Raising a lower bound with T1 and T2 operators, a few at a time: 7 electrons in 6 orbitals of the methylthiyl radical with its C–H5 bond stretched to 2.75 Å, in a state of higher spin

The methylthiyl radical (CH₃S, SMILES C[S]), with its C–H5 bond stretched from 1.09 to 2.75 Å. Bond lengths in Å: C–S 1.79. We keep 7 electrons in 6 atom-centred combinations of ROHF/cc-pVDZ orbitals of the doublet, and freeze the other 18. They are 1 = s(S), 2 = sp(C→S), 3 = sp(S→C), 4 = p(C→H5), 5 = s(H5), 6 = pz(S).

Let a_p and b_p remove an up and a down electron from orbital p, and E_pq = a_p†a_q + b_p†b_q. Then H = Σ h_pq E_pq + ½ Σ (pq|rs) (E_pq E_rs − δ_qr E_ps) is defined by these rounded integrals, with h_pq = h_qp and (pq|rs) = (qp|rs) = (rs|pq). Any others are set to zero. That can drop small repulsion integrals, apart from their mean field, which we add to h. With that and the rounding, this H is only a model of the active space. Energies are in millihartree.
h11 = −2838, h22 = −2544, h33 = −2689, h44 = −2159, h55 = −1477, h66 = −2443, h12 = −74, h13 = −271, h14 = 37, h15 = −2, h23 = −391, h24 = −62, h25 = 5, h34 = 54, h35 = 13, h45 = 19
(11|11) = 560, (11|22) = 281, (11|33) = 465, (11|44) = 241, (11|55) = 142, (11|66) = 471, (22|22) = 764, (22|33) = 419, (22|44) = 542, (22|55) = 197, (22|66) = 311, (33|33) = 588, (33|44) = 313, (33|55) = 162, (33|66) = 455, (44|44) = 556, (44|55) = 227, (44|66) = 260, (55|55) = 559, (55|66) = 149, (66|66) = 473
(12|12) = 6, (13|13) = 62, (14|14) = 9, (15|15) = 2, (16|16) = 96, (23|23) = 17, (24|24) = 46, (26|26) = 2, (34|34) = 3, (35|35) = 2, (36|36) = 39, (45|45) = 6, (46|46) = 2
(11|12) = 18, (11|13) = −30, (11|23) = −7, (11|25) = 2, (11|34) = −11, (11|35) = −5, (11|45) = −15, (22|12) = −39, (22|13) = 58, (22|15) = −2, (22|23) = 27, (22|24) = 6, (22|25) = −4, (22|35) = −2, (22|45) = −23, (33|13) = 61, (33|14) = −4, (33|23) = 34, (33|34) = −15, (33|35) = −6, (33|45) = −15, (44|12) = −26, (44|13) = 36, (44|23) = 2, (44|24) = 16, (44|25) = −3, (44|34) = 8, (44|45) = −15, (55|12) = −5, (55|13) = 12, (55|14) = −3, (55|23) = 3, (55|24) = 10, (55|34) = 4, (55|35) = 5, (55|45) = −6, (66|12) = 4, (66|13) = 22, (66|14) = −3, (66|23) = 7, (66|34) = −10, (66|35) = −4, (66|45) = −12
(12|13) = −13, (12|23) = −2, (13|23) = 17, (13|34) = −2, (14|15) = −4, (14|24) = −6, (14|35) = −2, (15|24) = 2, (16|36) = 27, (16|46) = −2, (23|34) = −3, (24|25) = −3, (24|34) = −2, (24|35) = 3, (36|46) = −2

Here we take a higher spin than the mean field has, and keep the same orbitals and geometry.

E₀ is the lowest energy of this finite-basis H for 7 electrons with total spin 3/2. ⟨H⟩ is linear in the moments γ_pq = ⟨E_pq⟩ and Γ(pq|rs) = ⟨E_pq E_rs⟩ − δ_qr γ_ps, the spin-free one- and two-electron reduced density matrices (RDMs). As H is real, we can take the state to be real, with γ_pq = γ_qp and Γ(pq|rs) = Γ(rs|pq) = Γ(qp|sr). Minimizing ⟨H⟩ over all values of the moments that meet a chosen set of necessary conditions is a semidefinite program, and gives a lower bound (the variational 2-RDM method, or bootstrap).

Our operators are the excitations E_pq, the triplet excitations M_pq = √6 b_p†a_q, the singlet pairs S_pq = b_q a_p + b_p a_q, the triplet pairs T_pq = √6 a_q a_p, the hole pairs S† and T†, and c_p = √2 a_p and c†. The square roots only clear fractions. Averaging a state over all directions of its spin leaves γ and Γ unchanged, so we always do so, for trial states too. Then γ and Γ determine the averages of our operators' products, through ⟨a_p†a_q⟩ = γ_pq/2, ⟨a_p†b_r†b_s a_q⟩ = [2Γ(pq|rs) + Γ(ps|rq)]/6 and ⟨a_p†a_r†a_s a_q⟩ = [Γ(pq|rs) − Γ(ps|rq)]/6, and the same with a and b exchanged.

The N-representability conditions that we impose are:
- Sum rules, two for the number of electrons and one for the total spin: Σ γ_pp = 7, Σ_r Γ(pq|rr) = 6γ_pq and Σ Γ(pq|qp) = −18.
- The square O†O has ⟨O†O⟩ ≥ 0 for every real combination O of the operators in a chosen basis, so that their moment matrix ⟨A†B⟩ is positive semidefinite. It has a block for each type of operator, and the constant 1 counts as type E. Complete blocks give the P (S, T), Q (S†, T†) and G (E, M) conditions.

For a cubic operator O, the three-body terms cancel in the anticommutator {O†, O} = O†O + OO†, which we take as its square. So ⟨{O†, O}⟩ ≥ 0 is one more condition on the same moments (Erdahl). Cubic operators in the basis get blocks of their own, with entries ⟨{A†, B}⟩. The blocks Ec and Ma hold the products E_pq c_r (spin 1/2) and M_pq a_r (spin 3/2), and if complete they give the T2 condition. Sc and Ta hold S_pq c_r (spin 1/2) and T_pq a_r (spin 3/2), and give T1. Not all are independent, as S_pq c_r + S_qr c_p + S_rp c_q = 0.

This H is small enough to diagonalize, so we do that first. To make a trial state, we take the main kets of the exact lowest state, and optimize and round their amplitudes. This trial state, which we don't normalize, gives an upper bound. In its kets, pq creates the singlet pair a_p†b_q† + a_q†b_p†, pp creates a_p†b_p†, and a lone p creates a_p†.
ψ = 500|11 23 4 5 6⟩ + 430|11 33 4 5 6⟩ + 395|11 22 4 5 6⟩ − 89|11 22 3 5 6⟩ + 79|11 33 2 5 6⟩ − 30|11 46 2 3 5⟩ − 26|13 22 4 5 6⟩ + 25|33 44 1 5 6⟩ − 23|22 33 4 5 6⟩ + 22|23 44 1 5 6⟩ + 19|11 33 2 4 6⟩ − 19|11 44 3 5 6⟩ − 15|11 22 3 4 6⟩ + 14|22 44 1 5 6⟩ + 11|16 33 2 4 5⟩ − 9|16 22 3 4 5⟩ − 7|11 44 2 5 6⟩ + 5|11 44 2 3 6⟩ − 4|14 22 3 5 6⟩ + 4|14 33 2 5 6⟩ − 3|22 33 1 5 6⟩
Its energy is U ≈ −10997.783, and its correlation energy, counted from the determinant of its most occupied natural orbitals, is 15.7. The orbitals hold 2.00, 0.98, 1.04, 0.99, 1.00 and 1.00 electrons, each rounded separately. By the gap we mean U minus the lower bound, and by a gain or loss a rise or fall of the lower bound. We also use E₀ to judge our progress and decide when to stop.

We start with every linear and quadratic operator in the basis. The bound is then −11001.31.

At each step we look for single operators or small groups that would rule out the current minimizer, and shortlist them, mainly by cheap estimates that use ψ. We try each candidate by solving again, and keep the one that raises the bound most per operator. Those that we show or work through are picked afterwards: the winner, and a sample that favours large gains and violations. Choices are made before rounding, and ties or very near ties are broken arbitrarily. Gains, losses and computed bounds follow from the rounded gaps, so a very small gain or loss shows as zero. Moments, matrix entries, weights and other diagnostics are each rounded from unrounded values, so they can disagree in the last digits, or show as zero when small. Numbers are computed in floating point unless they are called proved. Proved bounds are rounded outwards, and the windows between them come from the printed numbers, as do percentages. By the minimizer we mean the optimal moments, taken near their analytic centre if they aren't unique.

The dual solution is a certificate: it writes ⟨H⟩ as the bound plus nonnegative terms, such as weighted squares. A term's slack is its value in ψ, so the slacks add up to the gap and show where the bound, or ψ, falls short. In a tight certificate, an operator's square can therefore have a large weight only if the operator nearly annihilates ψ. A certificate's split into squares isn't unique, so squares that we quote in different places can come from different splits.

Step 1. The gap is 3.53. We try 12 candidates, and show 5.
Slack in each block or other part of the certificate, leaving out any that rounds to zero: E 1.31, M 0.91, S 0.41, S† 0.71, T† 0.19.
Terms with most slack, taking at most one from each block: the square of M32 − 0.92 M33 − 0.67 M23 + 0.42 M22 + … with weight 54 has 0.5; the square of S24 − 0.79 S34 + 0.25 S33 − 0.17 S23 + … with weight 20 has 0.37; the square of E63 − 0.94 E62 + 0.17 E16 + 0.09 E36 + … with weight 17 has 0.33.
(a) The minimizer has Γ(25|52) = −0.507 (−0.493 in ψ; coefficient 0 in ⟨H⟩), Γ(35|53) = −0.538 (−0.526 in ψ; coefficient 2 in ⟨H⟩, counting every term with this moment), Γ(23|32) = 0.579 (0.559 in ψ; coefficient 17 in ⟨H⟩), γ55 = 1.001, Γ(22|33) = 0.635, Γ(22|55) = 0.981 and Γ(33|55) = 1.039. For O = E52c3 − E53c2,
⟨{O†, O}⟩ = [2γ55 + Γ(22|33) + 2Γ(25|52) − Γ(33|55)] + [2γ55 + Γ(22|33) − Γ(22|55) + 2Γ(35|53)] − 2[Γ(23|32) − γ55 − Γ(25|52) − Γ(35|53)] = 0.584 + 0.580 − 1.246 = −0.082, against 0.030 in ψ.
Adding E52c3 and E53c2 gains 0.29, though neither helps alone.
(b) The minimizer has Γ(24|42) = −0.546 (−0.512 in ψ; coefficient 46 in ⟨H⟩), γ22 = 0.978, γ33 = 1.039, γ44 = 0.986, Γ(22|44) = 0.952, Γ(33|44) = 1.023 and Γ(34|43) = −0.461. For O = S24c3 − 0.8 S34c2,
⟨{O†, O}⟩ = [4 − 2γ22 − 2γ33 − 2γ44 + Γ(22|33) + 2Γ(22|44) + 2Γ(24|42) + Γ(33|44)] + 0.64[4 − 2γ22 − 2γ33 − 2γ44 + Γ(22|33) + Γ(22|44) + 2Γ(33|44) + 2Γ(34|43)] − 1.6[γ22 + γ33 + γ44 + Γ(23|32) − 2 − Γ(22|44) − Γ(24|42) − Γ(33|44) − Γ(34|43)] = 0.464 + 0.451 − 0.982 = −0.067, against 0.013 in ψ.
Adding S24c3 and S34c2 gains 0.63, though neither helps alone.
Gains from other candidates: S16c3, S26c3 and S36c2 → 0.52; S25c3, S25c4 and S35c2 → 0.33; S25c3 and S35c2 → 0.29.
We keep S24c3 and S34c2. To see why S24c3 and S34c2 go together, note that S24c3|11 23 4 5 6⟩ = S34c2|11 23 4 5 6⟩ and S24c3|11 46 2 3 5⟩ = S34c2|11 23 4 5 6⟩. In ψ, |11 23 4 5 6⟩ and |11 46 2 3 5⟩ have amplitudes 500 and −30, so they cancel in S24c3 − 0.94 S34c2. Its square averages to 0.011 in ψ, against 0.52 for S24c3 alone. The new certificate has S34c2 in the square of S24c3 − 0.82 S34c2, with weight 11, and its cross terms with S34c2 supply 17 of the coefficient 46 of Γ(24|42) in ⟨H⟩.

Step 2. The gap is 2.903. We try 30 candidates, and show 4.
Gains from some candidates: E61c3, E62c3, E62c4 and E63c2 → 0.460; S14c3 → 0.074; S25c3 and S35c2 → 0.224; S34c1 → 0.025.
A larger group can help where its members can't. So when progress is slow, we may also add many of a block's operators at once, and repeatedly drop those that the certificate needs least. Of the groups along the way that are small enough for one step (never over 14) and keep over 15% of the gain that the pruning starts with, we take the one that gains most per operator. Blocks that are hardly violated or lack fewer than four operators are left out. A dash means that the operators added gain too little to be worth pruning, or that pruning left no such group. In blocks Ec, Ma and Sc the pruning starts from only 64 of the missing operators.
block | lowest eigenvalue if complete | missing operators | gain from all | group left by pruning | its gain | per operator
Ec | −0.053 | 216 | 2.680 | E22c6, E26c2, E33c6, E36c3 | 0.298 | 0.075
Ma | −0.013 | 90 | 0.475 | M22a4, M23a4, M31a2, M32a3, M42a4, M62a6 | 0.196 | 0.033
Sc | −0.050 | 88 | 2.089 | S25c3, S26c3, S35c2, S36c2 | 0.467 | 0.117
Ta | −0.0018 | 20 | 0.009 | – | – | –
We keep S25c3, S26c3, S35c2 and S36c2.

Step 3. The gap is 2.436. We try 30 candidates, and show 8.
Terms with most slack: the square of M32 − 0.82 M33 − 0.57 M23 + 0.44 M22 + … with weight 45 has 0.29; the square of E22 + 0.76 E44 + 0.47 E13 − 2.79 + … with weight 168 has 0.26.
(a) The minimizer has Γ(36|63) = −0.571 (−0.560 in ψ; coefficient 39 in ⟨H⟩). For A = S36c2, B = S26c3, C = S16c3 and D = S24c6,
⟨{A†, A}⟩ = 4 − 2γ22 − 2γ33 − 2γ66 + Γ(22|33) + Γ(22|66) + 2Γ(33|66) + 2Γ(36|63) = 0.512
⟨{A†, B}⟩ = −2 + γ22 + γ33 + γ66 − Γ(22|66) + Γ(23|32) − Γ(26|62) − Γ(33|66) − Γ(36|63) = 0.587, ⟨{B†, B}⟩ = 4 − 2γ22 − 2γ33 − 2γ66 + Γ(22|33) + 2Γ(22|66) + 2Γ(26|62) + Γ(33|66) = 0.674
⟨{A†, C}⟩ = γ12 − Γ(12|66) + Γ(13|32) − Γ(16|62) = −0.072, ⟨{B†, C}⟩ = −2γ12 + Γ(12|33) + 2Γ(12|66) + 2Γ(16|62) = 0.07, ⟨{C†, C}⟩ = 4 − 2γ11 − 2γ33 − 2γ66 + Γ(11|33) + 2Γ(11|66) + 2Γ(16|61) + Γ(33|66) = 1.04
⟨{A†, D}⟩ = γ34 − Γ(22|34) − Γ(23|42) − Γ(34|66) − Γ(36|64) = −0.097, ⟨{B†, D}⟩ = γ34 − Γ(22|34) − Γ(23|42) + Γ(36|64) = 0.00, ⟨{C†, D}⟩ = −Γ(12|34) − Γ(14|32) = 0.02, ⟨{D†, D}⟩ = 4 − 2γ22 − 2γ44 − 2γ66 + 2Γ(22|44) + Γ(22|66) + 2Γ(24|42) + Γ(44|66) = 0.88
So O = A − 0.9B + 0.1C + 0.1D has ⟨{O†, O}⟩ = −0.025, against 0.013 in ψ.
Adding S16c3 and S24c6 gains 0.221, and separately they gain 0.130 and 0.091.
(b) The minimizer has Γ(36|63) = −0.571 (−0.560 in ψ; coefficient 39 in ⟨H⟩). For A = S36c2, B = S26c3 and C = S16c3,
⟨{A†, A}⟩ = 4 − 2γ22 − 2γ33 − 2γ66 + Γ(22|33) + Γ(22|66) + 2Γ(33|66) + 2Γ(36|63) = 0.512
⟨{A†, B}⟩ = −2 + γ22 + γ33 + γ66 − Γ(22|66) + Γ(23|32) − Γ(26|62) − Γ(33|66) − Γ(36|63) = 0.587, ⟨{B†, B}⟩ = 4 − 2γ22 − 2γ33 − 2γ66 + Γ(22|33) + 2Γ(22|66) + 2Γ(26|62) + Γ(33|66) = 0.674
⟨{A†, C}⟩ = γ12 − Γ(12|66) + Γ(13|32) − Γ(16|62) = −0.072, ⟨{B†, C}⟩ = −2γ12 + Γ(12|33) + 2Γ(12|66) + 2Γ(16|62) = 0.07, ⟨{C†, C}⟩ = 4 − 2γ11 − 2γ33 − 2γ66 + Γ(11|33) + 2Γ(11|66) + 2Γ(16|61) + Γ(33|66) = 1.04
So O = A − 0.9B + 0.1C has ⟨{O†, O}⟩ = −0.015, against 0.021 in ψ.
Adding S16c3 gains 0.130.
Gains from other candidates: E62c3 and E63c2 → 0.031; S14c2 → 0.061; S16c2 → 0.089; S26c4 → 0.077; S36c4 → 0.043; S46c3 → 0.046.
We keep S16c3, which takes three electrons from s(S), sp(S→C) and pz(S).

In tables, O combines the new operators, and perhaps some already in the basis, so that its square has a negative average at the minimizer.

Step 4. The gap is 2.306. We try 31 candidates, and show 8.
The minimizer has Γ(36|63) = −0.571 (−0.560 in ψ; coefficient 39 in ⟨H⟩) and Γ(16|62) = 0.020 (0.011 in ψ; coefficient 0 in ⟨H⟩). For A = S36c2, B = S26c3, C = S16c3 and D = S16c2,
⟨{A†, A}⟩ = 4 − 2γ22 − 2γ33 − 2γ66 + Γ(22|33) + Γ(22|66) + 2Γ(33|66) + 2Γ(36|63) = 0.5110
⟨{A†, B}⟩ = −2 + γ22 + γ33 + γ66 − Γ(22|66) + Γ(23|32) − Γ(26|62) − Γ(33|66) − Γ(36|63) = 0.5835, ⟨{B†, B}⟩ = 4 − 2γ22 − 2γ33 − 2γ66 + Γ(22|33) + 2Γ(22|66) + 2Γ(26|62) + Γ(33|66) = 0.6820
⟨{A†, C}⟩ = γ12 − Γ(12|66) + Γ(13|32) − Γ(16|62) = −0.0644, ⟨{B†, C}⟩ = −2γ12 + Γ(12|33) + 2Γ(12|66) + 2Γ(16|62) = 0.0543, ⟨{C†, C}⟩ = 4 − 2γ11 − 2γ33 − 2γ66 + Γ(11|33) + 2Γ(11|66) + 2Γ(16|61) + Γ(33|66) = 1.036
⟨{A†, D}⟩ = −2γ13 + Γ(13|22) + 2Γ(13|66) + 2Γ(16|63) = −0.0712, ⟨{B†, D}⟩ = γ13 + Γ(12|23) − Γ(13|66) − Γ(16|63) = 0.0206, ⟨{C†, D}⟩ = −2γ23 + Γ(11|23) + Γ(23|66) = 0.960, ⟨{D†, D}⟩ = 4 − 2γ11 − 2γ22 − 2γ66 + Γ(11|22) + 2Γ(11|66) + 2Γ(16|61) + Γ(22|66) = 0.975
So O = A − 0.87B + 0.26C − 0.16D has ⟨{O†, O}⟩ = −0.0025, against 0.021 in ψ.
Adding S16c2 gains 0.018.
Other candidates:
add | O | ⟨{O†, O}⟩ | in ψ | gain
S15c3 | S25c3 − S35c2 − 0.06 S15c3 | −0.0035 | 0.024 | 0.018
S22c6, S33c6 | S36c2 − 0.9 S26c3 + 0.5 S22c6 − 0.5 S33c6 + 0.1 S16c3 | −0.034 | 0.011 | 0.027
S24c6 | S36c2 − 0.9 S26c3 + 0.1 S16c3 + 0.1 S24c6 | −0.0085 | 0.013 | 0.091
S24c6, S36c4 | S36c2 − 0.9 S26c3 + 0.1 S16c3 + 0.1 S24c6 − 0.1 S36c4 | −0.014 | 0.0074 | 0.146
S25c4 | S25c3 − S35c2 + 0.1 S25c4 | −0.011 | 0.015 | 0.059
S26c4 | S36c2 − 0.9 S26c3 + 0.1 S16c3 − 0.1 S26c4 | −0.0082 | 0.012 | 0.087
S36c4 | S36c2 − 0.9 S26c3 + 0.1 S16c3 − 0.08 S36c4 | −0.0047 | 0.016 | 0.054
We keep S24c6, which takes three electrons from sp(C→S), p(C→H5) and pz(S).

Step 5. The gap is 2.215. We try 31 candidates, and show 10.
For A = S44c2, B = S44c3, C = S24c3 and D = S33c4,
⟨{A†, A}⟩ = 8 − 4γ22 − 8γ44 + 4Γ(22|44) + 4Γ(44|44) = 0.037
⟨{A†, B}⟩ = −4γ23 + 4Γ(23|44) = −0.007, ⟨{B†, B}⟩ = 8 − 4γ33 − 8γ44 + 4Γ(33|44) + 4Γ(44|44) = 0.067
⟨{A†, C}⟩ = 2γ34 + 2Γ(23|42) − 2Γ(34|44) = 0.093, ⟨{B†, C}⟩ = −4γ24 + 2Γ(24|33) + 4Γ(24|44) = −0.084, ⟨{C†, C}⟩ = 4 − 2γ22 − 2γ33 − 2γ44 + Γ(22|33) + 2Γ(22|44) + 2Γ(24|42) + Γ(33|44) = 0.48
⟨{A†, D}⟩ = −4Γ(23|43) = 0.136, ⟨{B†, D}⟩ = 4γ34 − 4Γ(33|34) − 4Γ(34|44) = −0.200, ⟨{C†, D}⟩ = 2γ23 − 2Γ(23|33) − 2Γ(23|44) − 2Γ(24|43) = −0.05, ⟨{D†, D}⟩ = 8 − 8γ33 − 4γ44 + 4Γ(33|33) + 4Γ(33|44) = 1.59
So O = A − 0.7B − 0.3C − 0.2D has ⟨{O†, O}⟩ = −0.021, against 0.0016 in ψ.
Adding S33c4, S44c2 and S44c3 gains 0.091, and separately they gain 0.002, 0.006 and 0.030.
Other candidates:
add | O | ⟨{O†, O}⟩ | in ψ | gain
S12c4 | S24c3 − 0.83 S34c2 + 0.04 S12c4 | −0.0014 | 0.010 | 0.016
S14c3 | S24c3 − 0.8 S34c2 − 0.1 S14c3 | −0.0068 | 0.013 | 0.074
S15c3 | S25c3 − S35c2 − 0.06 S15c3 | −0.0035 | 0.024 | 0.018
S22c4, S44c2, S44c3 | S44c2 − 0.7 S44c3 − 0.3 S24c3 − 0.2 S22c4 | −0.027 | 0.0015 | 0.096
S24c5 | S25c3 − S35c2 − 0.1 S24c5 | −0.010 | 0.015 | 0.054
S25c4 | S25c3 − S35c2 + 0.1 S25c4 | −0.011 | 0.015 | 0.060
S34c6 | S36c2 − 0.9 S26c3 + 0.1 S16c3 + 0.1 S24c6 + 0.07 S34c6 | −0.0045 | 0.0072 | 0.053
S44c3 | S24c3 − 0.8 S34c2 + 0.3 S44c3 | −0.0050 | 0.010 | 0.030
S44c6 | S36c2 − 0.85 S26c3 + 0.3 S44c6 + 0.15 S24c6 + 0.1 S16c3 | −0.0050 | 0.0075 | 0.051
We keep S14c3, which takes three electrons from s(S), sp(S→C) and p(C→H5).

Step 6. The gap is 2.141. We try 45 candidates, and show 9.
Slack by part: E 0.64, M 0.64, S 0.10, S† 0.29, T† 0.12, Sc 0.35.
(a) The minimizer has Γ(35|53) = −0.531 (−0.526 in ψ; coefficient 2 in ⟨H⟩) and Γ(25|52) = −0.4954 (−0.4928 in ψ; coefficient 0 in ⟨H⟩). For A = S25c3, B = S35c2 and C = S25c4,
⟨{A†, A}⟩ = 4 − 2γ22 − 2γ33 − 2γ55 + Γ(22|33) + 2Γ(22|55) + 2Γ(25|52) + Γ(33|55) = 0.592
⟨{A†, B}⟩ = −2 + γ22 + γ33 + γ55 − Γ(22|55) + Γ(23|32) − Γ(25|52) − Γ(33|55) − Γ(35|53) = 0.5895, ⟨{B†, B}⟩ = 4 − 2γ22 − 2γ33 − 2γ55 + Γ(22|33) + Γ(22|55) + 2Γ(33|55) + 2Γ(35|53) = 0.587
⟨{A†, C}⟩ = −2γ34 + Γ(22|34) + Γ(34|55) = −0.052, ⟨{B†, C}⟩ = γ34 + Γ(23|42) − Γ(34|55) − Γ(35|54) = 0.052, ⟨{C†, C}⟩ = 4 − 2γ22 − 2γ44 − 2γ55 + Γ(22|44) + 2Γ(22|55) + 2Γ(25|52) + Γ(44|55) = 0.97
So O = A − B + 0.1C has ⟨{O†, O}⟩ = −0.011, against 0.015 in ψ.
Adding S25c4 gains 0.064.
(b) The minimizer has Γ(24|42) = −0.527 (−0.512 in ψ; coefficient 46 in ⟨H⟩) and Γ(24|43) = −0.4803 (−0.4823 in ψ; coefficient −4 in ⟨H⟩). For A = S24c3, B = S22c4, C = S33c4 and D = S34c2,
⟨{A†, A}⟩ = 4 − 2γ22 − 2γ33 − 2γ44 + Γ(22|33) + 2Γ(22|44) + 2Γ(24|42) + Γ(33|44) = 0.483
⟨{A†, B}⟩ = 2γ23 − 2Γ(22|23) + 2Γ(24|43) = 0.039, ⟨{B†, B}⟩ = 8 − 8γ22 − 4γ44 + 4Γ(22|22) + 4Γ(22|44) = 1.574
⟨{A†, C}⟩ = 2γ23 − 2Γ(23|33) − 2Γ(23|44) − 2Γ(24|43) = −0.051, ⟨{B†, C}⟩ = 4Γ(23|23) = 1.572, ⟨{C†, C}⟩ = 8 − 8γ33 − 4γ44 + 4Γ(33|33) + 4Γ(33|44) = 1.593
⟨{A†, D}⟩ = −2 + γ22 + γ33 + γ44 − Γ(22|44) + Γ(23|32) − Γ(24|42) − Γ(33|44) − Γ(34|43) = 0.578, ⟨{B†, D}⟩ = 2γ23 − 2Γ(22|23) − 2Γ(23|44) − 2Γ(24|43) = 0.032, ⟨{C†, D}⟩ = 2γ23 − 2Γ(23|33) + 2Γ(24|43) = −0.044, ⟨{D†, D}⟩ = 4 − 2γ22 − 2γ33 − 2γ44 + Γ(22|33) + Γ(22|44) + 2Γ(33|44) + 2Γ(34|43) = 0.700
So O = A − 0.8B + 0.8C − 0.7D has ⟨{O†, O}⟩ = −0.027, against 0.021 in ψ.
Adding S22c4 and S33c4 gains 0.036, and separately they gain 0.001 and 0.003.
Gains from other candidates: E14c2, E52c3 and E53c2 → 0.011; S14c2 → 0.017; S22c4, S44c2 and S44c3 → 0.105; S24c5 → 0.058; S34c5 → 0.031; S34c6 → 0.054; S44c3 → 0.007.
We keep S25c4, which takes three electrons from sp(C→S), p(C→H5) and s(H5).

Step 7. The gap is 2.077. We try 30 candidates, and show 9.
The off-diagonal moments that lower the minimizer's energy most, relative to ψ, are γ13 = −0.0057 (−0.0080 in ψ; coefficient −542 in ⟨H⟩), Γ(24|42) = −0.528 (−0.512 in ψ; coefficient 46 in ⟨H⟩), Γ(13|13) = −0.032 (−0.021 in ψ; coefficient 62 in ⟨H⟩) and Γ(16|63) = −0.024 (−0.013 in ψ; coefficient 54 in ⟨H⟩).
add | O | ⟨{O†, O}⟩ | in ψ | gain
S22c4, S33c4 | S24c3 − 0.8 S22c4 + 0.8 S33c4 − 0.7 S34c2 − 0.1 S14c3 | −0.036 | 0.015 | 0.037
S22c4, S44c2, S44c3 | S44c2 − 0.8 S44c3 − 0.3 S24c3 − 0.2 S22c4 | −0.033 | 0.0006 | 0.115
S34c6 | S36c2 − 0.9 S26c3 + 0.1 S16c3 + 0.1 S24c6 + 0.07 S34c6 | −0.0046 | 0.0072 | 0.058
S36c4 | S36c2 − 0.9 S26c3 + 0.1 S16c3 + 0.1 S24c6 − 0.08 S36c4 | −0.0047 | 0.0070 | 0.062
S44c2 | S24c3 − 0.75 S34c2 − 0.6 S44c2 − 0.1 S14c3 | −0.0064 | 0.010 | 0.029
S44c6 | S36c2 − 0.85 S26c3 + 0.3 S44c6 + 0.15 S24c6 + 0.1 S16c3 | −0.0049 | 0.0075 | 0.054
S46c5 | S36c2 − 0.86 S26c3 − 0.3 S46c5 + 0.1 S16c3 + 0.1 S24c6 | −0.0022 | 0.015 | 0.008
S55c4 | S55c4 − 0.8 S25c3 + 0.8 S35c2 − 0.1 S25c4 | −0.018 | 0.0074 | 0.011
S56c3 | S36c2 − 0.9 S26c3 + 0.8 S56c3 + 0.1 S16c3 + 0.1 S24c6 | −0.0034 | 0.013 | 0.004
We keep S36c4, which takes three electrons from sp(S→C), p(C→H5) and pz(S).

Step 8. The gap is 2.015. We try 43 candidates, and show 9.
(a) For A = S44c2, B = S44c3, C = S24c3 and D = S22c4,
⟨{A†, A}⟩ = 8 − 4γ22 − 8γ44 + 4Γ(22|44) + 4Γ(44|44) = 0.035
⟨{A†, B}⟩ = −4γ23 + 4Γ(23|44) = −0.003, ⟨{B†, B}⟩ = 8 − 4γ33 − 8γ44 + 4Γ(33|44) + 4Γ(44|44) = 0.063
⟨{A†, C}⟩ = 2γ34 + 2Γ(23|42) − 2Γ(34|44) = 0.092, ⟨{B†, C}⟩ = −4γ24 + 2Γ(24|33) + 4Γ(24|44) = −0.079, ⟨{C†, C}⟩ = 4 − 2γ22 − 2γ33 − 2γ44 + Γ(22|33) + 2Γ(22|44) + 2Γ(24|42) + Γ(33|44) = 0.48
⟨{A†, D}⟩ = 4γ24 − 4Γ(22|24) − 4Γ(24|44) = 0.155, ⟨{B†, D}⟩ = −4Γ(23|24) = −0.223, ⟨{C†, D}⟩ = 2γ23 − 2Γ(22|23) + 2Γ(24|43) = 0.04, ⟨{D†, D}⟩ = 8 − 8γ22 − 4γ44 + 4Γ(22|22) + 4Γ(22|44) = 1.58
So O = A − 0.8B − 0.3C − 0.2D has ⟨{O†, O}⟩ = −0.035, against 0.0006 in ψ.
Adding S22c4, S44c2 and S44c3 gains 0.119, and separately they gain 0.002, 0.028 and 0.003.
(b) The minimizer has Γ(36|63) = −0.569 (−0.560 in ψ; coefficient 39 in ⟨H⟩) and Γ(36|64) = 0.0807 (0.0838 in ψ; coefficient −4 in ⟨H⟩). For A = E64c2, B = E62c3 and C = E63c2,
⟨{A†, A}⟩ = 2γ66 + Γ(22|44) − Γ(22|66) + 2Γ(46|64) = 0.0113
⟨{A†, B}⟩ = Γ(23|42) − Γ(36|64) = 0.0553, ⟨{B†, B}⟩ = 2γ66 + Γ(22|33) + 2Γ(26|62) − Γ(33|66) = 0.6827
⟨{A†, C}⟩ = Γ(22|34) + 2Γ(36|64) = 0.0338, ⟨{B†, C}⟩ = −γ66 + Γ(23|32) − Γ(26|62) − Γ(36|63) = 0.5809, ⟨{C†, C}⟩ = 2γ66 + Γ(22|33) − Γ(22|66) + 2Γ(36|63) = 0.5128
So O = A − 0.6B + 0.6C has ⟨{O†, O}⟩ = −0.0024, against 0.020 in ψ.
Adding E62c3, E63c2 and E64c2 gains 0.001.
Gains from other candidates: S16c2 → 0.018; S22c4 and S33c4 → 0.039; S34c5 → 0.037; S35c4 → 0.039; S44c5 → 0.038; S55c4 → 0.012; S66c2 and S66c3 → 0.023.
We keep S22c4, S44c2 and S44c3. The new certificate has S22c4 in the square of S44c2 − 0.34 S44c3 − 0.18 S24c3 − 0.14 S22c4 + …, with weight 11, and its cross terms with S22c4 supply 12 of the coefficient 12 of Γ(22|24) in ⟨H⟩.

Step 9. The gap is 1.896. We try 31 candidates, and show 9.
(a) The minimizer has Γ(24|35) = −0.0030 (0.0001 in ψ; coefficient 6 in ⟨H⟩) and Γ(25|34) = 0.0025 (−0.0004 in ψ; coefficient 0 in ⟨H⟩). For A = S55c4, B = S25c3 and C = S35c2,
⟨{A†, A}⟩ = 8 − 4γ44 − 8γ55 + 4Γ(44|55) + 4Γ(55|55) = 0.0043
⟨{A†, B}⟩ = 2Γ(25|34) = 0.0050, ⟨{B†, B}⟩ = 4 − 2γ22 − 2γ33 − 2γ55 + Γ(22|33) + 2Γ(22|55) + 2Γ(25|52) + Γ(33|55) = 0.595
⟨{A†, C}⟩ = 2Γ(24|35) = −0.0061, ⟨{B†, C}⟩ = −2 + γ22 + γ33 + γ55 − Γ(22|55) + Γ(23|32) − Γ(25|52) − Γ(33|55) − Γ(35|53) = 0.5863, ⟨{C†, C}⟩ = 4 − 2γ22 − 2γ33 − 2γ55 + Γ(22|33) + Γ(22|55) + 2Γ(33|55) + 2Γ(35|53) = 0.588
So O = A − 0.7B + 0.7C has ⟨{O†, O}⟩ = −0.0061, against 0.017 in ψ.
Adding S55c4 gains 0.014.
(b) The minimizer has Γ(35|53) = −0.5293 (−0.5264 in ψ; coefficient 2 in ⟨H⟩) and Γ(23|32) = 0.5625 (0.5595 in ψ; coefficient 17 in ⟨H⟩). For A = S25c3, B = S35c2, C = S44c5 and D = S25c4,
⟨{A†, A}⟩ = 4 − 2γ22 − 2γ33 − 2γ55 + Γ(22|33) + 2Γ(22|55) + 2Γ(25|52) + Γ(33|55) = 0.5953
⟨{A†, B}⟩ = −2 + γ22 + γ33 + γ55 − Γ(22|55) + Γ(23|32) − Γ(25|52) − Γ(33|55) − Γ(35|53) = 0.5863, ⟨{B†, B}⟩ = 4 − 2γ22 − 2γ33 − 2γ55 + Γ(22|33) + Γ(22|55) + 2Γ(33|55) + 2Γ(35|53) = 0.5881
⟨{A†, C}⟩ = −2Γ(24|34) = −0.0042, ⟨{B†, C}⟩ = −2Γ(24|34) = −0.0042, ⟨{C†, C}⟩ = 8 − 8γ44 − 4γ55 + 4Γ(44|44) + 4Γ(44|55) = 0.082
⟨{A†, D}⟩ = −2γ34 + Γ(22|34) + Γ(34|55) = −0.053, ⟨{B†, D}⟩ = γ34 + Γ(23|42) − Γ(34|55) − Γ(35|54) = 0.048, ⟨{C†, D}⟩ = 2γ24 − 2Γ(24|44) − 2Γ(24|55) − 2Γ(25|54) = 0.156, ⟨{D†, D}⟩ = 4 − 2γ22 − 2γ44 − 2γ55 + Γ(22|44) + 2Γ(22|55) + 2Γ(25|52) + Γ(44|55) = 0.98
So O = A − B − 0.3C + 0.15D has ⟨{O†, O}⟩ = −0.0041, against 0.011 in ψ.
Adding S44c5 gains 0.046.
Gains from other candidates: S15c2 → 0.006; S22c6 and S33c6 → 0.019; S33c4 → 0.041; S34c5 → 0.043; S35c4 → 0.041; S45c2 → 0.004; S45c3 → 0.007.
We keep S44c5, which takes three electrons from p(C→H5) and s(H5). The new certificate has S44c5 in the square of S35c2 − S25c3 + 0.31 S24c3 + 0.31 S44c5 − 0.28 S44c2 + …, with weight 7.3, and its cross terms with S44c5 supply 5.0 of the coefficient 10 of γ25 in ⟨H⟩.

Step 10. The gap is 1.850. We try 32 candidates, and show 6.
add | O | ⟨{O†, O}⟩ | in ψ | gain
E62c2, E63c3, E64c2 | E64c2 + 0.6 E62c2 − 0.5 E63c3 | −0.0011 | 0.011 | 0.002
S14c2 | S24c3 − 0.8 S34c2 − 0.4 S14c3 + 0.37 S14c2 | −0.0053 | 0.010 | 0.043
S22c6, S33c6 | S26c3 − S36c2 − 0.7 S22c6 + 0.7 S33c6 | −0.033 | 0.029 | 0.019
S33c4 | S24c3 − 0.8 S22c4 + 0.8 S33c4 − 0.7 S34c2 | −0.041 | 0.021 | 0.053
S45c2 | S45c2 − 0.7 S35c2 + 0.6 S25c3 − 0.3 S44c5 − 0.2 S44c3 + 0.17 S25c4 | −0.0042 | 0.0091 | 0.007
S46c2 | S46c2 − 0.1 S24c6 − 0.1 S36c2 | −0.0024 | 0.010 | 0.034
We keep S33c4, which takes three electrons from sp(S→C) and p(C→H5). Note that S22c4|11 22 4 5 6⟩ = S33c4|11 33 4 5 6⟩. These kets have amplitudes 395 and 430 in ψ, so they cancel in S22c4 − 0.92 S33c4. Its square averages to 0.034 in ψ, against 1.6 for S22c4 alone. The new certificate has S33c4 in the square of S44c2 − 0.73 S34c2 + 0.68 S24c3 − 0.61 S25c3 + 0.6 S35c2 − 0.35 S22c4 + 0.2 S33c4 + …, with weight 4.6, and its cross terms with S33c4 supply 4.5 of the coefficient 6 of Γ(24|53) in ⟨H⟩.

Step 11. The gap is 1.797. We try 31 candidates, and show 6.
add | O | ⟨{O†, O}⟩ | in ψ | gain
S14c2 | S24c3 − 0.8 S34c2 − 0.4 S14c3 + 0.37 S14c2 | −0.0058 | 0.010 | 0.064
S14c5 | S25c3 − S35c2 − 0.3 S44c5 + 0.15 S25c4 − 0.14 S44c2 − 0.03 S14c5 | −0.00050 | 0.010 | 0.008
S22c6, S33c6 | S36c2 − 0.9 S26c3 + 0.6 S22c6 − 0.6 S33c6 + 0.1 S16c3 | −0.034 | 0.015 | 0.011
S26c4 | S24c6 + 0.9 S26c4 + 0.1 S36c2 | −0.0017 | 0.0087 | 0.030
S26c4, S46c3 | S24c6 + 0.9 S26c4 − 0.7 S46c3 − 0.1 S16c3 | −0.0093 | 0.010 | 0.144
S46c2, S46c3 | S46c2 + 0.7 S46c3 + 0.1 S16c3 − 0.1 S24c6 | −0.011 | 0.010 | 0.144
We keep S26c4 and S46c3. Note that S24c6|11 23 4 5 6⟩ = −S26c4|11 23 4 5 6⟩ and S24c6|11 46 2 3 5⟩ = −S26c4|11 23 4 5 6⟩. In ψ, |11 23 4 5 6⟩ and |11 46 2 3 5⟩ have amplitudes 500 and −30, so they cancel in S24c6 + 0.94 S26c4. Its square averages to 0.012 in ψ, against 0.92 for S24c6 alone. The new certificate has S26c4 in the square of S24c6 + 0.91 S26c4 − 0.79 S46c3 + 0.07 S36c4 + …, with weight 12, and its cross terms with S26c4 supply 1.5 of the coefficient 4 of Γ(23|44) in ⟨H⟩.

Step 12. The gap is 1.653. We try 30 candidates, and show 9.
(a) The minimizer has Γ(24|42) = −0.527 (−0.512 in ψ; coefficient 46 in ⟨H⟩). For A = S24c3, B = S34c2, C = S14c3 and D = S14c2,
⟨{A†, A}⟩ = 4 − 2γ22 − 2γ33 − 2γ44 + Γ(22|33) + 2Γ(22|44) + 2Γ(24|42) + Γ(33|44) = 0.4873
⟨{A†, B}⟩ = −2 + γ22 + γ33 + γ44 − Γ(22|44) + Γ(23|32) − Γ(24|42) − Γ(33|44) − Γ(34|43) = 0.5779, ⟨{B†, B}⟩ = 4 − 2γ22 − 2γ33 − 2γ44 + Γ(22|33) + Γ(22|44) + 2Γ(33|44) + 2Γ(34|43) = 0.6931
⟨{A†, C}⟩ = −2γ12 + Γ(12|33) + 2Γ(12|44) + 2Γ(14|42) = 0.0288, ⟨{B†, C}⟩ = γ12 − Γ(12|44) + Γ(13|32) − Γ(14|42) = −0.0503, ⟨{C†, C}⟩ = 4 − 2γ11 − 2γ33 − 2γ44 + Γ(11|33) + 2Γ(11|44) + 2Γ(14|41) + Γ(33|44) = 1.014
⟨{A†, D}⟩ = γ13 + Γ(12|23) − Γ(13|44) − Γ(14|43) = 0.0073, ⟨{B†, D}⟩ = −2γ13 + Γ(13|22) + 2Γ(13|44) + 2Γ(14|43) = −0.0500, ⟨{C†, D}⟩ = −2γ23 + Γ(11|23) + Γ(23|44) = 0.960, ⟨{D†, D}⟩ = 4 − 2γ11 − 2γ22 − 2γ44 + Γ(11|22) + 2Γ(11|44) + 2Γ(14|41) + Γ(22|44) = 0.947
So O = A − 0.8B − 0.44C + 0.4D has ⟨{O†, O}⟩ = −0.0068, against 0.011 in ψ.
Adding S14c2 gains 0.064.
(b) For A = S55c1,
⟨{A†, A}⟩ = 8 − 4γ11 − 8γ55 + 4Γ(11|55) + 4Γ(55|55) = −0.00063
So O = A has ⟨{O†, O}⟩ = −0.00063, against 0 in ψ.
Adding S55c1 gains 0.005.
Gains from other candidates: S14c5 → 0.009; S22c6 and S33c6 → 0.013; S26c1 and S36c1 → 0.079; S34c5 → 0.013; S35c1 → 0.011; S56c1 → 0.007; S66c4 → 0.014.
We keep S14c2, which takes three electrons from s(S), sp(C→S) and p(C→H5). Note that S14c2|11 23 4 5 6⟩ = S14c3|11 33 4 5 6⟩. These kets have amplitudes 500 and 430 in ψ, so they cancel in S14c2 − 1.2 S14c3. Its square averages to 0.11 in ψ, against 0.95 for S14c2 alone. The new certificate has S14c2 in the square of S24c3 − 0.85 S34c2 + 0.32 S14c2 − 0.32 S14c3 + 0.22 S22c4 + …, with weight 10, and its cross terms with S14c2 supply −2.9 of the coefficient −12 of Γ(14|42) in ⟨H⟩.

Step 13. The gap is 1.589. We try 30 candidates, and show 7.
Slack by part: E 0.44, M 0.39, S 0.05, S† 0.21, T† 0.05, Sc 0.45.
add | O | ⟨{O†, O}⟩ | in ψ | gain
S14c5 | S25c3 − S35c2 − 0.32 S44c5 + 0.15 S25c4 − 0.14 S44c2 − 0.03 S14c5 | −0.00053 | 0.010 | 0.013
S15c2, S15c3 | S25c3 − S35c2 + 0.4 S15c2 − 0.4 S15c3 − 0.4 S44c5 + 0.2 S25c4 | −0.013 | 0.011 | 0.103
S22c6, S33c6 | S26c3 − S36c2 − 0.7 S22c6 + 0.7 S33c6 | −0.040 | 0.029 | 0.018
S34c5 | S25c3 − S35c2 + 0.3 S24c3 − 0.27 S34c2 + 0.1 S25c4 − 0.07 S34c5 | −0.0012 | 0.010 | 0.017
S35c4 | S25c3 − S35c2 + 0.1 S25c4 − 0.1 S44c2 + 0.08 S35c4 | −0.0014 | 0.010 | 0.022
S55c1 | S55c1 | −0.00064 | 0 | 0.005
S66c4 | S44c2 − 0.9 S66c4 − 0.7 S44c3 − 0.3 S24c3 − 0.2 S22c4 | −0.015 | 0.0015 | 0.016
We keep S15c2 and S15c3.

Step 14. The gap is 1.486. We try 38 candidates, and show 10.
Terms with most slack: the square of M12 + 0.79 M32 − 0.65 M33 − 0.6 M23 + … with weight 61 has 0.17; the square of E22 + 0.62 E13 + 0.43 E44 − 2.54 + … with weight 224 has 0.17.
Off the diagonal, the energy is lowered most by γ13 = −0.0054 (−0.0080 in ψ; coefficient −542 in ⟨H⟩), Γ(24|42) = −0.527 (−0.512 in ψ; coefficient 46 in ⟨H⟩), Γ(13|13) = −0.032 (−0.021 in ψ; coefficient 62 in ⟨H⟩) and Γ(16|63) = −0.023 (−0.013 in ψ; coefficient 54 in ⟨H⟩).
add | O | ⟨{O†, O}⟩ | in ψ | gain
S13c6, S26c1 | S36c2 − 0.9 S26c3 + 0.74 S16c3 + 0.65 S13c6 + 0.6 S26c1 + 0.14 S24c6 | −0.0075 | 0.014 | 0.080
S16c2 | S36c2 − 0.87 S26c3 + 0.22 S16c3 − 0.13 S16c2 + 0.1 S24c6 − 0.08 S36c4 | −0.0013 | 0.0059 | 0.020
S22c3 | S24c3 − 0.88 S34c2 + 0.31 S22c3 − 0.26 S14c3 + 0.2 S14c2 + 0.05 S22c4 | −0.00045 | 0.0071 | 0.013
S22c5, S33c5 | S25c3 − 0.9 S35c2 − 0.7 S22c5 + 0.7 S33c5 | −0.063 | 0.020 | 0.018
S22c6, S33c6 | S26c3 − S36c2 − 0.7 S22c6 + 0.7 S33c6 | −0.035 | 0.029 | 0.019
S26c1, S36c1 | S36c2 − 0.9 S26c3 + 0.7 S26c1 − 0.7 S36c1 + 0.14 S24c6 + 0.1 S16c3 | −0.0084 | 0.016 | 0.080
S33c2 | S24c3 − 0.9 S34c2 − 0.5 S33c2 − 0.26 S14c3 + 0.2 S14c2 + 0.05 S22c4 | −0.0023 | 0.010 | 0.012
S33c6 | S36c2 − 0.94 S26c3 − 0.8 S46c3 − 0.1 S26c4 + 0.06 S16c3 − 0.06 S33c6 | −0.0018 | 0.011 | 0.002
S45c2 | S45c2 − 0.7 S35c2 + 0.6 S25c3 − 0.3 S44c5 + 0.16 S25c4 | −0.0034 | 0.0077 | 0.004
S66c3 | S24c3 − 0.8 S34c2 + 0.8 S66c3 − 0.07 S14c3 | −0.0057 | 0.011 | 0.014
We keep S13c6 and S26c1. The new certificate has S13c6 in the square of S36c2 − 0.88 S26c3 + 0.37 S16c3 + 0.29 S13c6 + 0.29 S26c1 + …, with weight 16, and its cross terms with S13c6 supply −2.7 of the coefficient −14 of Γ(11|23) in ⟨H⟩.

Step 15. The gap is 1.406. We try 32 candidates, and show 4.
Gains from some candidates: S12c5 and S35c1 → 0.029; S25c1 and S35c1 → 0.029; S55c1 → 0.004; S66c4 → 0.016.
We again add many operators at once and prune them. In blocks Ec, Ma and Sc the pruning starts from only 64 of the missing operators.
block | lowest eigenvalue if complete | missing operators | gain from all | group left by pruning | its gain | per operator
Ec | −0.018 | 216 | 1.183 | E11c5, E15c1, E22c5, E25c2, E33c5, E35c3, E44c5, E45c4, E55c5 | 0.075 | 0.0083
Ma | −0.0048 | 90 | 0.150 | M11a6, M12a6, M13a6, M14a6, M21a6, M22a6, M24a6, M31a6, M33a6, M41a6, M42a6 | 0.078 | 0.0071
Sc | −0.029 | 67 | 0.592 | S11c2, S11c3, S11c4, S22c1, S22c3, S23c1, S24c1, S25c1, S33c1, S35c1, S45c2, S55c4 | 0.300 | 0.025
We keep S11c2, S11c3, S11c4, S22c1, S22c3, S23c1, S24c1, S25c1, S33c1, S35c1, S45c2 and S55c4.

At steps 4 and 12 we also tried adding many operators at once and pruning them, but got no better small group. With 35 operators added, the bound is −10998.889 and the gap is 1.106. We stop here to keep the program small.

Gains from completing one block: Ec → 0.884; Ma → 0.056; Sc → 0.292; Ta → 0.000.
Completing every cubic block would leave a gap of 0.202.

To see which of the first 14 choices still matter, we take each out of the final basis in turn:
operators | gain when added | loss if removed now
S24c3, S34c2 | 0.63 | 1.010
S25c3, S26c3, S35c2, S36c2 | 0.467 | 1.392
S16c3 | 0.130 | 0.101
S24c6 | 0.091 | 0.172
S14c3 | 0.074 | 0.109
S25c4 | 0.064 | 0.192
S36c4 | 0.062 | 0.111
S22c4, S44c2, S44c3 | 0.119 | 0.205
S44c5 | 0.046 | 0.068
S33c4 | 0.053 | 0.076
S26c4, S46c3 | 0.144 | 0.171
S14c2 | 0.064 | 0.085
S15c2, S15c3 | 0.103 | 0.074
S13c6, S26c1 | 0.080 | 0.065

The sum-of-squares certificate for the conditions that we chose, rounded to rational numbers and verified in exact arithmetic, proves E₀ ≥ −10998.890. These are some of its main squares:
weight | operator | slack
24 | S22c3 + 0.53 S22c1 − 0.3 S23c1 − 0.3 S45c2 + … | 0.08
19 | S24c3 − 0.82 S34c2 − 0.28 S14c3 + 0.22 S14c2 + … | 0.09
16 | S36c2 − 0.89 S26c3 + 0.36 S16c3 + 0.26 S13c6 + … | 0.08
15 | S24c6 + 0.91 S26c4 − 0.75 S46c3 + 0.07 S36c4 + … | 0.09
13 | S55c4 + 0.78 S33c1 − 0.41 S23c1 − 0.33 S22c1 + … | 0.04
5.0 | S44c3 + 0.84 S33c1 + 0.79 S22c4 − 0.66 S33c4 + … | 0.04
Note that S33c1|11 33 4 5 6⟩ = S23c1|11 23 4 5 6⟩. These kets have amplitudes 430 and 500 in ψ, so they cancel in S33c1 − 0.86 S23c1. Its square averages to 0.037 in ψ, against 1.8 for S33c1 alone.

With the trial state, we have proved −10998.890 ≤ E₀ ≤ −10997.783, a window of 1.107, or 7.1% of ψ's correlation energy. Our earlier diagonalization gave E₀ ≈ −10997.854, so the lower bound is off by 1.036 and the upper by 0.071.